Solvable potentials from below for an octic potential in two dimensions

A particle in two dimensions has H = −∇² + V with V = r⁸/2 (ħ²/2m = 1). E₀ < E₁ < … are its levels among radial states. Bound the first levels from below, each by its own solvable potential, and enclose the spacing E₁ − E₀.

Bounds are rounded outwards (lower ones down, upper ones up). Percentages and bounds on E₁ − E₀ come from the rounded numbers as printed.

Here ∇²ψ = ψ″ + ψ′/r, with weight r.

By the min–max principle, V ≥ V₀ + C everywhere puts each level at least C above the matching level of V₀. The best V₀ can differ for each n.

Level n = 0. The harmonic potential V₀ = r² has levels eₙ = 4n + 2. Since
  V − V₀ + 3/5 = r⁸/2 − r² + 3/5 = (1/2)(r⁴ − 5/8)² + (5/8)(r² − 4/5)² + 3/640 ≥ 0
min–max gives E₀ ≥ 2 − 3/5 = 7/5.

Level n = 1. The harmonic potential V₀ = 4r² has levels eₙ = 2(4n + 2). Since
  V − V₀ + 19/5 = r⁸/2 − 4r² + 19/5 = (1/2)(r⁴ − 8/5)² + (8/5)(r² − 5/4)² + 1/50 ≥ 0
min–max gives E₁ ≥ 12 − 19/5 = 41/5.

Level n = 2. The harmonic potential V₀ = 9r² has levels eₙ = 3(4n + 2). Since
  V − V₀ + 45/4 = r⁸/2 − 9r² + 45/4 = (r² − 5/3)²(r⁴/2 + 5r²/3 + 361/90) + (7/45)(r² − 5/6)² ≥ 0
min–max gives E₂ ≥ 30 − 45/4 = 75/4.

Upper bounds. The eigenvalues of H on any two-dimensional subspace, its Ritz values, lie above E₀ and E₁ in turn. Take φ = e^(−3r²/2) and the orthogonal χ = (r² − 1/3)φ. Matrix elements are taken as (g, Hh) = ∫(g′h′ + Vgh). Averaging over the normalized φ², ⟨rⁿ⁺²⟩/⟨rⁿ⟩ = (n + 2)/6, so ⟨r²⟩ = 1/3, ⟨r⁴⟩ = 2/9, ⟨r⁶⟩ = 2/9, ⟨r⁸⟩ = 8/27, ⟨r¹⁰⟩ = 40/81 and ⟨r¹²⟩ = 80/81. Then
  (φ, Hφ) = ⟨r⁸/2 + 9r²⟩ = 4/27 + 3 = 85/27
  (φ, Hχ) = ⟨r¹⁰/2 − r⁸/6 + 9r⁴ − 9r²⟩ = 20/81 − 4/81 + 2 − 3 = −65/81
  (χ, Hχ) = ⟨r¹²/2 − r¹⁰/3 + r⁸/18 + 9r⁶ − 18r⁴ + 9r²⟩ = 40/81 − 40/243 + 4/243 + 2 − 4 + 3 = 109/81
  ‖χ‖² = ⟨r⁴ − 2r²/3 + 1/9⟩ = 2/9 − 2/9 + 1/9 = 1/9
The Ritz values solve (E − 85/27)(E − 109/9) = 4225/729, so E₀ ≤ 206/27 − √((121/27)² + 4225/729) < 2.6 and E₁ ≤ 206/27 + √((121/27)² + 4225/729) < 12.8.

So 1.4 ≤ E₀ ≤ 2.6 and 8.2 ≤ E₁ ≤ 12.8, which gives 5.6 ≤ E₁ − E₀ ≤ 11.4. Numerically (not certified) the levels are 2.46, 11.93 and 26.62, so the lower bounds 1.4, 8.2 and 18.7 miss by 11%, 39% and 84% of the first spacing.